Raising a lower bound a few operators at a time: one O–H σ bond and two lone pairs of carbamic acid

Carbamic acid (CH₃NO₂, SMILES NC(=O)O, with its heavy atoms numbered from the left). Bond lengths in Å: O4–H7 0.97. We keep 6 electrons in 6 localized RHF/6-31G orbitals, and freeze the other 26. Filled in the mean field: 1 = σ(O4–H7), 2 = sp(O4), 3 = p(O4). Empty: 4 = σ*(O4–H7), 5 = outer p(O4), 6 = outer sp(O4). Outer orbitals lie beyond the valence shells.

Let a_p and b_p remove an up and a down electron from orbital p, and E_pq = a_p†a_q + b_p†b_q. Then H = Σ h_pq E_pq + ½ Σ (pq|rs) (E_pq E_rs − δ_qr E_ps) is defined by these rounded integrals, with h_pq = h_qp and (pq|rs) = (qp|rs) = (rs|pq). Any others are set to zero. That can drop small repulsion integrals. With that and the rounding, this H is only a model of the active space. Energies are in millihartree.
h11 = −4245, h22 = −4119, h33 = −3825, h44 = −2770, h55 = −2218, h66 = −2215, h12 = −293, h14 = −700, h16 = −44, h24 = −29, h26 = 787, h35 = 776, h46 = −60
(11|11) = 848, (11|22) = 594, (11|33) = 637, (11|44) = 707, (11|55) = 558, (11|66) = 520, (22|22) = 890, (22|33) = 693, (22|44) = 519, (22|55) = 603, (22|66) = 724, (33|33) = 731, (33|44) = 533, (33|55) = 628, (33|66) = 586, (44|44) = 675, (44|55) = 482, (44|66) = 460, (55|55) = 577, (55|66) = 535, (66|66) = 643
(12|12) = 34, (13|13) = 58, (14|14) = 179, (15|15) = 20, (16|16) = 15, (23|23) = 83, (24|24) = 35, (25|25) = 28, (26|26) = 164, (34|34) = 22, (35|35) = 141, (36|36) = 25, (45|45) = 21, (46|46) = 22, (56|56) = 53
(11|12) = 27, (11|14) = 97, (11|16) = 3, (11|24) = 46, (11|26) = −132, (11|35) = −143, (11|46) = 29, (22|12) = 32, (22|14) = 167, (22|16) = 3, (22|24) = −21, (22|26) = −220, (22|35) = −174, (22|46) = −6, (33|12) = 26, (33|14) = 161, (33|16) = 12, (33|26) = −162, (33|35) = −180, (33|46) = 10, (44|12) = 10, (44|14) = 11, (44|16) = −6, (44|24) = 40, (44|26) = −108, (44|35) = −110, (44|46) = 36, (55|12) = 21, (55|14) = 125, (55|16) = 11, (55|26) = −129, (55|35) = −139, (55|46) = 7, (66|12) = 25, (66|14) = 130, (66|16) = 5, (66|24) = −16, (66|26) = −148, (66|35) = −127, (66|46) = −8
(12|14) = 23, (12|16) = −9, (12|24) = 25, (12|26) = −12, (12|35) = −10, (12|46) = −18, (13|15) = −14, (13|23) = 38, (13|25) = −12, (13|34) = 29, (13|45) = −30, (13|56) = 24, (14|16) = 12, (14|24) = −13, (14|26) = −80, (14|35) = −92, (14|46) = −14, (15|23) = −11, (15|25) = 9, (15|34) = −17, (15|36) = 7, (15|45) = 9, (15|56) = −2, (16|24) = −13, (16|26) = −3, (16|35) = −4, (16|46) = 9, (23|25) = −24, (23|34) = 15, (23|36) = −13, (23|45) = −20, (23|56) = 57, (24|46) = −8, (25|34) = −9, (25|36) = 25, (25|45) = 5, (25|56) = −9, (26|35) = 111, (26|46) = −12, (34|36) = −5, (34|45) = −15, (34|56) = 6, (35|46) = −9, (45|56) = −15

E₀ is the lowest energy of this finite-basis H for 6 electrons with total spin 0. ⟨H⟩ is linear in the moments γ_pq = ⟨E_pq⟩ and Γ(pq|rs) = ⟨E_pq E_rs⟩ − δ_qr γ_ps, the spin-free one- and two-electron reduced density matrices (RDMs). As H is real, we can take the state to be real, with γ_pq = γ_qp and Γ(pq|rs) = Γ(rs|pq) = Γ(qp|sr). Minimizing ⟨H⟩ over all values of the moments that meet a chosen set of necessary conditions is a semidefinite program, and gives a lower bound (the variational 2-RDM method, or bootstrap).

Our operators are the excitations E_pq, the triplet excitations M_pq = √6 b_p†a_q, the singlet pairs S_pq = b_q a_p + b_p a_q, the triplet pairs T_pq = √6 a_q a_p, the hole pairs S† and T†, and c_p = √2 a_p and c†. The square roots only clear fractions. Averaging a state over all directions of its spin leaves γ and Γ unchanged, so we always do so, for trial states too. Then γ and Γ determine the averages of our operators' products. Normal ordering gives
⟨E_pq†E_rs⟩ = δ_pr γ_qs + Γ(qp|rs)
⟨M_pq†M_rs⟩ = 3δ_pr γ_qs − Γ(qp|rs) − 2Γ(qs|rp)

The N-representability conditions that we impose are:
- Sum rules, two for the number of electrons and one for the total spin: Σ γ_pp = 6, Σ_r Γ(pq|rr) = 5γ_pq and Σ_r Γ(pr|rq) = −γ_pq.
- Box bounds: 0 ≤ γ_pp ≤ 2, 0 ≤ Γ(pp|qq) ≤ 4, and any other γ is within ±1 and Γ within ±2.
- ⟨A†A⟩ ≥ 0 for each single operator A above.
- The square O†O has ⟨O†O⟩ ≥ 0 for every real combination O of the operators in a chosen basis, so that their moment matrix ⟨A†B⟩ is positive semidefinite. It has a block for each type of operator, and the constant 1 counts as type E. Complete blocks give the P (S, T), Q (S†, T†) and G (E, M) conditions.

This H is small enough to diagonalize, so we do that first. To make a trial state, we take the main kets of the exact lowest state, and optimize and round their amplitudes. This trial state, which we don't normalize, gives an upper bound. In its kets, pq creates the singlet pair a_p†b_q† + a_q†b_p†, and pp creates a_p†b_p†.
ψ = 500|11 22 33⟩ − 40|22 33 44⟩ − 25|11 33 66⟩ − 24|11 22 55⟩ − 11|11 26 35⟩ + 11|14 22 35⟩ − 9|11 33 44⟩ − 8|12 33 44⟩ + 8|14 26 33⟩ − 6|11 22 44⟩ + 6|11 23 56⟩ − 5|13 22 45⟩ − 4|11 22 66⟩ − 4|11 33 55⟩ − 4|12 33 46⟩ − 3|22 33 46⟩ + 3|22 44 55⟩ + 3|33 44 66⟩ + 2|11 25 34⟩ + 2|11 55 66⟩ − 2|12 33 66⟩ + 2|16 22 35⟩ + 2|26 35 44⟩ − |14 26 55⟩ − |14 35 66⟩
Its energy is U ≈ −14621.760, and its correlation energy, counted from its first ket, is 59. The orbitals hold 1.98, 1.99, 1.99, 0.02, 0.01 and 0.01 electrons. By the gap we mean U minus the lower bound, and by a gain or loss a rise or fall of the lower bound. We also solve with complete blocks beforehand, and use that bound and E₀ to judge our progress and decide when to stop.

We start from 72 operators, and add 7 by a quick search that, after each solve, takes the candidate with the highest estimated gain per operator. That gives this basis:
Complete blocks: S, S†, T, T†
Block E: E14, E16, E26, E35, E41, E53, E62
The bound is then −14640.29.

At each step we look for single operators or small groups that would rule out the current minimizer, and shortlist them, mainly by cheap estimates that use ψ. We try each candidate by solving again, and keep the one that raises the bound most per operator. Those that we show or work through are picked afterwards: the winner, and a sample that favours large gains and violations. Choices are made before rounding, and ties or very near ties are broken arbitrarily. Gains, losses and computed bounds follow from the rounded gaps, so a very small gain or loss shows as zero. Moments, matrix entries, weights and other diagnostics are each rounded from unrounded values, so they can disagree in the last digits, or show as zero when small. Numbers are computed in floating point unless they are called proved. Proved bounds are rounded outwards, and the windows between them come from the printed numbers, as do percentages. By the minimizer we mean the optimal moments, taken near their analytic centre if they aren't unique.

The dual solution is a certificate: it writes ⟨H⟩ as the bound plus nonnegative terms, such as weighted squares. A term's slack is its value in ψ, so the slacks add up to the gap and show where the bound, or ψ, falls short. In a tight certificate, an operator's square can therefore have a large weight only if the operator nearly annihilates ψ. A certificate's split into squares isn't unique, so squares that we quote in different places can come from different splits.

Step 1. The gap is 18.53. We try 20 candidates.
Slack in each block or other part of the certificate, leaving out any that rounds to zero: single operators 0.2, E 2.1, S 3.7, S† 7.2, T 3.4, T† 1.9.
Terms with most slack, taking at most one from each block: the square of S24† + 0.26 S11† + 0.25 S22† + 0.18 S33† + … with weight 115 has 1.7; the square of T45 − 0.53 T34 + 0.47 T56 − 0.13 T25 + … with weight 34 has 1.4; the square of E26 + 0.93 E35 − 0.77 E14 − 0.17 E16 + … with weight 280 has 1.3.
As a check, we then solve for each operator not yet in block E, with these gains: the constant → 1.86; E11 → 2.06; E12 → 0.58; E13 → 0.00; E15 → 0.00; E21 → 0.07; E22 → 2.04; E23 → 0.00; E24 → 0.78; E25 → 0.00; E31 → 0.00; E32 → 0.00; E33 → 2.00; E34 → 0.00; E36 → 0.00; E42 → 1.31; E43 → 0.00; E44 → 1.61; E45 → 0.00; E46 → 0.56; E51 → 0.00; E52 → 0.00; E54 → 0.00; E55 → 0.61; E56 → 0.00; E61 → 0.27; E63 → 0.00; E64 → 0.09; E65 → 0.00; E66 → 0.58.
The best of these is also the best of our candidates. We keep E11, which counts the electrons in σ(O4–H7). The new certificate has E11 in the square of E26 − 0.98 E14 + 0.91 E35 − 0.17 E16 − 0.017 E11 + …, with weight 243, and its cross terms with E11 supply 1.4 of the coefficient 6 of Γ(11|16) in ⟨H⟩.

If a square averages to −v at the minimizer, forcing it up to zero should raise the bound by about kv²/2, where k is its stiffness. A new operator often gains more than that, since it allows other squares too. One extra solve gives the stiffness of every square: 1/k = gᵀ(∇²Φ)⁻¹g, where g is the gradient of that average with respect to the independent moments, and Φ = −μ Σ log det is the interior-point solver's barrier, summed over the blocks and scalar inequalities, at the central path's point with μ = gap/200.

Step 2. The gap is 16.47. We try 20 candidates, and show 7.
The minimizer has Γ(24|35) = −0.11 (−0.01 in ψ; coefficient 0 in ⟨H⟩) and Γ(16|24) = 0.05 (−0.02 in ψ; coefficient −26 in ⟨H⟩, counting every term with this moment). For A = E24, B = E53, C = E42 and D = E61,
⟨A†A⟩ = γ44 + Γ(24|42) = 0.0007
⟨A†B⟩ = Γ(24|35) = −0.112, ⟨B†B⟩ = γ33 + Γ(35|53) = 1.99
⟨A†C⟩ = Γ(24|24) = −0.06, ⟨B†C⟩ = Γ(24|53) = 0.00, ⟨C†C⟩ = γ22 + Γ(24|42) = 1.96
⟨A†D⟩ = Γ(16|24) = 0.05, ⟨B†D⟩ = Γ(16|53) = 0.00, ⟨C†D⟩ = Γ(16|42) = 0.00, ⟨D†D⟩ = γ11 + Γ(16|61) = 1.96
So O = A + 0.06B + 0.03C − 0.03D has ⟨O†O⟩ = −0.0086, against 0.010 in ψ.
Adding E24, E42 and E61 would give the enlarged matrix the lowest eigenvalue −0.026, whose eigenvector's square has stiffness 2300, which suggests a gain of 0.78. They gain 2.29, and separately they gain 0.89, 1.33 and 0.43.
Other candidates:
add | lowest eigenvector of the enlarged matrix | eigenvalue −v | eigenvector's square in ψ | k | kv²/2 | gain
E12 | 0.9 E16 + 0.5 E12 + 0.09 E35 − 0.05 E14 + … | −0.0076 | 0.0050 | 9300 | 0.27 | 0.52
E24 | 0.8 E24 − 0.4 E14 + 0.3 E35 + 0.3 E26 + … | −0.016 | 0.0061 | 3600 | 0.46 | 0.89
E25, E43 | E25 − 0.06 E43 | −0.0079 | 0.0064 | 11000 | 0.34 | 0.78
E42 | 0.9 E35 − 0.4 E16 − 0.3 E14 + 0.07 E42 + … | −0.0085 | 0.010 | 11000 | 0.40 | 1.33
E44 | 0.7 E26 + 0.5 E35 + 0.4 E44 − 0.1 E14 + … | −0.0075 | 0.0058 | 22000 | 0.62 | 1.41
M22, M33, M44 | 0.7 M44 − 0.5 M22 − 0.5 M33 | −0.023 | 0.012 | 2300 | 0.61 | 1.31
We keep E44, which counts the electrons in σ*(O4–H7). The new certificate has E44 in the square of E26 + 0.95 E35 − 0.68 E14 + 0.11 E44 − 0.08 E16 + …, with weight 301, and its cross terms with E44 supply −5.3 of the coefficient −12 of Γ(16|44) in ⟨H⟩.

Step 3. The gap is 15.06. We try 18 candidates, and show 8.
The minimizer has Γ(16|61) = −0.015 (−0.010 in ψ; coefficient 15 in ⟨H⟩) and Γ(16|33) = 0.012 (0.000 in ψ; coefficient 24 in ⟨H⟩). For A = E16, B = E33, C = E11 and D = E53,
⟨A†A⟩ = γ66 + Γ(16|61) = 0.00139
⟨A†B⟩ = Γ(16|33) = 0.0125, ⟨B†B⟩ = γ33 + Γ(33|33) = 3.967
⟨A†C⟩ = γ16 + Γ(11|16) = 0.0062, ⟨B†C⟩ = Γ(11|33) = 3.940, ⟨C†C⟩ = γ11 + Γ(11|11) = 3.955
⟨A†D⟩ = Γ(16|35) = 0.051, ⟨B†D⟩ = Γ(33|35) = 0.008, ⟨C†D⟩ = Γ(11|35) = 0.016, ⟨D†D⟩ = γ33 + Γ(35|53) = 1.99
So O = A − 0.15B + 0.144C − 0.03D has ⟨O†O⟩ = −0.00085, against 0.0024 in ψ.
Adding E33 would give eigenvalue −0.0025 and stiffness 14000, so we expect 0.04. It gains 0.16.
Other candidates:
add | eigenvector | −v | in ψ | k | kv²/2 | gain
E24 | 0.8 E24 − 0.4 E14 + 0.4 E35 + 0.2 E26 + … | −0.018 | 0.0067 | 3900 | 0.63 | 1.02
E24, E42, E61 | 0.7 E24 + 0.6 E35 − 0.3 E14 − 0.2 E16 + … | −0.028 | 0.014 | 2400 | 0.94 | 2.58
E42 | 0.9 E35 − 0.4 E16 − 0.3 E14 + 0.07 E42 + … | −0.010 | 0.011 | 10000 | 0.50 | 1.52
E61 | 0.9 E35 − 0.4 E16 − 0.1 E14 − 0.03 E61 + … | −0.0017 | 0.0030 | 83000 | 0.12 | 0.38
E64 | 0.9 E35 − 0.3 E64 + 0.08 E44 + 0.07 E53 + … | −0.0024 | 0.0039 | 12000 | 0.03 | 0.13
M22, M33, M44 | 0.7 M44 − 0.6 M22 − 0.5 M33 | −0.023 | 0.012 | 2800 | 0.74 | 1.26
M22, M44 | 0.7 M44 − 0.7 M22 | −0.013 | 0.015 | 2700 | 0.23 | 0.52
We keep E42, which moves an electron from sp(O4) to σ*(O4–H7). The new certificate has E42 in the square of E14 − 0.96 E35 − 0.58 E26 − 0.03 E42 + …, with weight 242, and its cross terms with E42 supply −15 of the coefficient −26 of Γ(14|24) in ⟨H⟩.

Step 4. The gap is 13.54. We try 17 candidates, and show 9.
Terms with most slack: the square of S22† + 0.72 S33† + 0.66 S11† + 0.57 S12† + … with weight 60 has 1.4; the square of E35 + 0.97 E26 − 0.66 E14 − 0.19 E16 + … with weight 299 has 1.1.
(a) The minimizer has Γ(44|44) = 0.021 (0.015 in ψ) and Γ(22|44) = 0.027 (0.035 in ψ). For A = M22, B = M44 and C = M55,
⟨A†A⟩ = 3γ22 − 3Γ(22|22) = 0.003
⟨A†B⟩ = −Γ(22|44) − 2Γ(24|42) = 0.015, ⟨B†B⟩ = 3γ44 − 3Γ(44|44) = 0
⟨A†C⟩ = −Γ(22|55) − 2Γ(25|52) = 0.012, ⟨B†C⟩ = −Γ(44|55) − 2Γ(45|54) = −0.009, ⟨C†C⟩ = 3γ55 − 3Γ(55|55) = 0.01
So O = A − B − 0.7C has ⟨O†O⟩ = −0.052, against 0.031 in ψ.
Adding M22, M44 and M55 would give eigenvalue −0.021 and stiffness 3300, so we expect 0.73. They gain 1.18.
(b) The minimizer has Γ(14|14) = −0.187 (−0.159 in ψ; coefficient 179 in ⟨H⟩) and Γ(14|53) = −0.0201 (−0.0183 in ψ; coefficient −184 in ⟨H⟩). For A = E14, B = E35, C = E41 and D = E61,
⟨A†A⟩ = γ44 + Γ(14|41) = 0.02549
⟨A†B⟩ = Γ(14|53) = −0.02008, ⟨B†B⟩ = γ55 + Γ(35|53) = 0.01983
⟨A†C⟩ = Γ(14|14) = −0.1866, ⟨B†C⟩ = Γ(14|35) = 0.0982, ⟨C†C⟩ = γ11 + Γ(14|41) = 1.98
⟨A†D⟩ = Γ(14|16) = −0.010, ⟨B†D⟩ = Γ(16|35) = 0.062, ⟨C†D⟩ = Γ(14|61) = 0.00, ⟨D†D⟩ = γ11 + Γ(16|61) = 1.97
So O = A + 0.8B + 0.06C − 0.02D has ⟨O†O⟩ = −0.00058, against 0.0030 in ψ.
Adding E61 would give eigenvalue −0.0024 and stiffness 65000, so we expect 0.19. It gains 0.59.
Gains from other candidates: the constant → 0.08; E12 → 0.04; E46 → 0.05; E55 → 0.38; E64 → 0.09; E66 → 0.13; M22, M33 and M44 → 1.56.
We keep E61, which moves an electron from σ(O4–H7) to outer sp(O4).

Step 5. The gap is 12.95. We try 16 candidates, and show 5.
The off-diagonal moments that lower the minimizer's energy most, relative to ψ, are Γ(26|26) = −0.15 (−0.10 in ψ; coefficient 164 in ⟨H⟩), Γ(14|22) = −0.023 (0.000 in ψ; coefficient 334 in ⟨H⟩) and Γ(14|33) = −0.023 (0.000 in ψ; coefficient 322 in ⟨H⟩).
Gains from some candidates: E21 → 0.10; E24 → 0.47; E46 → 0.05; E55 → 0.42; M11 and M44 → 0.49.
A larger group can help where its members can't. So when progress is slow, we may also add many of a block's operators at once, and repeatedly drop those that the certificate needs least. Of the groups along the way that are small enough for one step (never over 14) and keep over 15% of the gain that the pruning starts with, we take the one that gains most per operator. Blocks that are hardly violated or lack fewer than four operators are left out. A dash means that the operators added gain too little to be worth pruning, or that pruning left no such group.
block | lowest eigenvalue if complete | missing operators | gain from all | group left by pruning | its gain | per operator
E | −0.019 | 26 | 5.83 | E24, E25, E36 | 1.03 | 0.34
M | −0.052 | 36 | 3.98 | M14, M26, M35, M41, M53, M62 | 1.91 | 0.32
We keep E24, which moves an electron from σ*(O4–H7) to sp(O4).

Step 6. The gap is 12.48. We try 15 candidates, and show 6.
The minimizer has Γ(44|44) = 0.020 (0.015 in ψ) and Γ(14|41) = 0.0048 (0.0025 in ψ; coefficient 179 in ⟨H⟩). For A = M44 and B = M11,
⟨A†A⟩ = 3γ44 − 3Γ(44|44) = 0
⟨A†B⟩ = −Γ(11|44) − 2Γ(14|41) = −0.016, ⟨B†B⟩ = 3γ11 − 3Γ(11|11) = 0.003
So O = A + 0.9B has ⟨O†O⟩ = −0.026, against 0.0055 in ψ.
Adding M11 and M44 would give eigenvalue −0.015 and stiffness 3700, so we expect 0.42. They gain 0.48.
Other candidates:
add | eigenvector | −v | in ψ | k | kv²/2 | gain
E21 | 0.8 E35 + 0.4 E26 − 0.3 E21 + 0.2 E24 + … | −0.0016 | 0.0029 | 15000 | 0.02 | 0.08
E22 | 0.8 E35 + 0.3 E26 − 0.3 E22 + 0.2 E11 + … | −0.0033 | 0.0027 | 17000 | 0.09 | 0.31
E33 | 0.8 E26 − 0.3 E33 + 0.3 E11 + 0.3 E16 + … | −0.0047 | 0.0031 | 13000 | 0.14 | 0.38
E66 | E35 + 0.3 E66 − 0.1 E24 + 0.07 E53 + … | −0.0019 | 0.0025 | 39000 | 0.07 | 0.23
M11, M44, M66 | 0.7 M11 + 0.7 M44 − 0.3 M66 | −0.017 | 0.0044 | 2700 | 0.39 | 0.48
We keep E33, which counts the electrons in p(O4).

Step 7. The gap is 12.10. We try 13 candidates, and show 8.
Slack by part: single operators 0.3, E 1.8, S 2.8, S† 4.2, T 1.4, T† 1.6.
The minimizer has Γ(44|44) = 0.020 (0.015 in ψ) and Γ(22|44) = 0.024 (0.035 in ψ). For A = M44, B = M11 and C = M22,
⟨A†A⟩ = 3γ44 − 3Γ(44|44) = 0
⟨A†B⟩ = −Γ(11|44) − 2Γ(14|41) = −0.017, ⟨B†B⟩ = 3γ11 − 3Γ(11|11) = 0.001
⟨A†C⟩ = −Γ(22|44) − 2Γ(24|42) = 0.011, ⟨B†C⟩ = −Γ(11|22) − 2Γ(12|21) = −0.002, ⟨C†C⟩ = 3γ22 − 3Γ(22|22) = 0.01
So O = A + 0.8B − 0.4C has ⟨O†O⟩ = −0.032, against 0.0093 in ψ.
Adding M11, M22 and M44 would give eigenvalue −0.018 and stiffness 2600, so we expect 0.42. They gain 0.55.
Other candidates:
add | eigenvector | −v | in ψ | k | kv²/2 | gain
1 | 0.7 E26 + 0.3 E35 − 0.2 E24 + 0.5 + … | −0.0014 | 0.0012 | 190000 | 0.19 | 0.32
E21 | 0.9 E24 − 0.4 E21 + 0.09 E26 + 0.08 E35 + … | −0.0029 | 0.0041 | 14000 | 0.06 | 0.14
E25, E36, E52 | 0.7 E36 + 0.7 E25 + 0.03 E52 | −0.0062 | 0.0020 | 52000 | 1.0 | 0.88
E25, E36, E63 | 0.7 E36 + 0.7 E25 + 0.03 E63 | −0.0064 | 0.0022 | 48000 | 1.0 | 0.91
E55 | 0.8 E26 + 0.4 E55 + 0.2 E35 + 0.2 E16 + … | −0.0032 | 0.0025 | 31000 | 0.16 | 0.38
E66 | 0.8 E35 − 0.5 E14 + 0.3 E66 − 0.1 E24 + … | −0.0036 | 0.0027 | 17000 | 0.11 | 0.30
M11, M44 | 0.7 M44 + 0.7 M11 | −0.016 | 0.0030 | 3700 | 0.47 | 0.55
We keep E55, which counts the electrons in outer p(O4).

Step 8. The gap is 11.72. We try 31 candidates, and show 5.
Gains from some candidates: E12, E21, E46 and E64 → 1.18; E25, E36, E43 and E51 → 0.96; M11 and M44 → 0.56; M11, M44, M55 and M66 → 1.10; M22 and M44 → 0.21.
We again try pruning whole blocks.
block | lowest eigenvalue if complete | missing operators | gain from all | group left by pruning | its gain | per operator
E | −0.015 | 23 | 4.60 | E13, E15, E25, E34, E36, E43, E45, E51, E52 | 2.51 | 0.28
M | −0.046 | 36 | 3.45 | M14, M26, M35, M41, M53, M62 | 1.82 | 0.30
We keep M14, M26, M35, M41, M53 and M62.

Step 9. The gap is 9.90. We try 27 candidates, and show 7.
Gains from some candidates: E12, E21, E46 and E64 → 1.32; E25, E36 and E43 → 0.82; E25, E36 and E51 → 0.78; M21 → 0.01; M24 → 0.15; M42 → 0.13; M44 → 0.15.
We again try pruning whole blocks.
block | lowest eigenvalue if complete | missing operators | gain from all | group left by pruning | its gain | per operator
E | −0.016 | 23 | 6.68 | 1, E12, E13, E15, E23, E25, E32, E34, E36, E43, E45, E46, E51, E65 | 4.32 | 0.31
M | −0.025 | 30 | 1.63 | M11, M12, M21, M22, M33, M55, M66 | 0.95 | 0.14
We keep E12, E21, E46 and E64.

Step 10. The gap is 8.58. We try 23 candidates, and show 9.
Terms with most slack: the square of S22† − 0.73 S26† + 0.73 S12† + 0.69 S11† + … with weight 46 has 1.0; the square of E26 + 0.89 E35 − 0.8 E14 − 0.16 E41 + … with weight 313 has 0.8; the square of T35 − 0.83 T26 + 0.13 T14 + 0.07 T46 + … with weight 125 has 0.6.
add | eigenvector | −v | in ψ | k | kv²/2 | gain
1 | 0.7 E14 − 0.2 E44 − 0.2 E11 + 0.6 + … | −0.0010 | 0.00039 | 290000 | 0.15 | 0.19
E22 | 0.8 E14 + 0.3 E22 − 0.3 E35 + 0.2 E12 + … | −0.0028 | 0.0020 | 26000 | 0.10 | 0.31
E25, E36, E43 | 0.8 E25 + 0.6 E36 − 0.04 E43 | −0.0062 | 0.0019 | 21000 | 0.40 | 0.56
E66 | 0.8 E35 + 0.3 E21 + 0.3 E46 + 0.1 E66 + … | −0.00040 | 0.0012 | 190000 | 0.02 | 0.05
M11, M44 | 0.7 M44 + 0.5 M14 + 0.5 M11 + 0.1 M35 + … | −0.0093 | 0.0033 | 4100 | 0.18 | 0.20
M33, M55 | 0.7 M55 + 0.7 M33 − 0.3 M14 − 0.09 M26 + … | −0.0077 | 0.0030 | 7600 | 0.23 | 0.29
M42 | 0.8 M35 + 0.6 M14 − 0.04 M41 + 0.03 M42 + … | −0.0044 | 0.0016 | 13000 | 0.13 | 0.17
M44 | 0.8 M14 + 0.6 M44 + 0.1 M35 + 0.1 M26 + … | −0.0046 | 0.0069 | 4100 | 0.04 | 0.07
M46 | 0.8 M35 + 0.6 M14 + 0.1 M46 + 0.06 M26 + … | −0.00038 | 0.0017 | 19000 | <0.01 | 0.01
We keep E22, which counts the electrons in sp(O4).

Step 11. The gap is 8.27. We try 23 candidates, and show 7.
Slack by part: single operators 0.3, E 1.5, M 0.2, S 1.6, S† 2.5, T 1.2, T† 1.0.
Gains from some candidates: E15, E25, E36 and E51 → 0.88; E25, E34, E36 and E43 → 1.00; E25, E36 and E51 → 0.52; M24 and M42 → 0.23; M24, M42 and M61 → 0.36; M42 → 0.20; M44 → 0.10.
We again try pruning whole blocks.
block | lowest eigenvalue if complete | missing operators | gain from all | group left by pruning | its gain | per operator
E | −0.017 | 18 | 5.05 | 1, E13, E15, E23, E25, E32, E34, E36, E43, E45, E51, E56, E65 | 4.36 | 0.34
M | −0.018 | 30 | 0.99 | M33, M55 | 0.26 | 0.13
We keep the constant, E13, E15, E23, E25, E32, E34, E36, E43, E45, E51, E56 and E65.

With 31 operators added, the bound is −14625.67 and the gap is 3.91. We stop here to keep the program small.

To judge what completing one block would gain, we can add up kv²/2 over the negative eigenvectors that it would have at the last minimizer:
block | lowest eigenvalue | Σ kv²/2 | gain
E | −0.0053 | 0.36 | 0.69
M | −0.011 | 0.62 | 0.84
Completing every block, which gives all of P, Q and G, would leave a gap of 2.728. Adding the T1 and T2 conditions as well, ⟨O†O + OO†⟩ ≥ 0 for every cubic O, would leave 0.762.

To see which of the first 10 choices still matter, we take each out of the final basis in turn:
operators | gain when added | loss if removed now
E11 | 2.06 | 0.31
E44 | 1.41 | 0.47
E42 | 1.52 | 0.83
E61 | 0.59 | 0.52
E24 | 0.47 | 0.99
E33 | 0.38 | 0.24
E55 | 0.38 | 0.22
M14, M26, M35, M41, M53, M62 | 1.82 | 4.01
E12, E21, E46, E64 | 1.32 | 1.29
E22 | 0.31 | 0.23

A cheaper search takes the candidate with the highest score per operator at each step, without trying the others. Let −v be the lowest eigenvalue that the candidate's block would have at the minimizer, and s the average in ψ of that eigenvector's square. To offset the factors √6, we divide the violations in blocks M, T and T† by 3 before comparing them. From the same start, each score picks up to 13 operators, and stops sooner if it finds no candidate that fits. These are its picks, and the gap after each:
By the violation v: E22 → 16.49; E24 → 15.58; E44 → 13.93; E42 → 13.01; E33 → 12.70; E12, E21, E46 and E64 → 11.40; E61 → 10.73; E55 → 10.45; E25 and E36 → 10.07.
By the relative violation v/(v + s): E24 → 17.75; E46 → 17.23; E12 → 17.03; E44 → 15.38; the constant → 13.65; E22 → 13.26; E25 and E36 → 12.83; E15 → 12.69; E34 → 12.62; E43 → 12.01; E66 → 11.91; E31 → 11.75.
By their product v²/(v + s): E24 → 17.75; E22 → 15.58; E44 → 13.93; E12, E21, E46 and E64 → 12.83; E42 → 11.74; E55 → 11.23; M14, M26, M41 and M62 → 10.47.
By the estimate kv²/2, capped at gap × v/(v + s): E22 → 16.49; the constant → 15.32; E24 → 14.42; E42 → 13.43; E25, E36 and E52 → 12.59; E44 → 11.75; E61 → 11.04; E15, E34 and E51 → 10.07; E55 → 9.81.
The search above, which also added many operators at once and pruned them, left 9.90 after 13 operators.

The sum-of-squares certificate for the conditions that we chose, rounded to rational numbers and verified in exact arithmetic, proves E₀ ≥ −14625.67. These are some of its main squares:
weight | operator | slack
599 | E26 + 0.34 E35 − 0.19 E14 + 0.18 + … | 0.36
463 | E14 − 0.2 E35 − 0.17 E44 + 0.15 + … | 0.35
411 | E35 + 0.06 E62 − 0.05 E41 + 0.14 + … | 0.13
72 | S44 − 0.32 S14 + 0.23 S66 + 0.18 S24 + … | 0.13
71 | M26 + 0.99 M35 − 0.42 M14 − 0.07 M62 + … | 0.05
60 | E55 + 0.99 E33 + 0.76 E11 − 3.28 + … | 0.16
Since E26 takes an electron from the nearly empty outer sp(O4), it nearly annihilates ψ, and its square averages to only 0.014 there.
Since E14 puts an electron into the nearly full σ(O4–H7), it nearly annihilates ψ, and its square averages to only 0.022 there.
To see why E35 and E62 go together, note that E35|11 26 35⟩ = 2 E62|11 22 33⟩ and E35|11 23 56⟩ = −E62|11 22 33⟩. In ψ, |11 26 35⟩, |11 23 56⟩ and |11 22 33⟩ have amplitudes −11, 6 and 500, so they cancel in E35 + 0.056 E62. Its square averages to 0.011 in ψ, against 0.017 for E35 alone.

With the trial state, we have proved −14625.67 ≤ E₀ ≤ −14621.75, a window of 3.92, or 6.6% of ψ's correlation energy. Our earlier diagonalization gave E₀ ≈ −14622.45, so the lower bound is off by 3.22 and the upper by 0.70.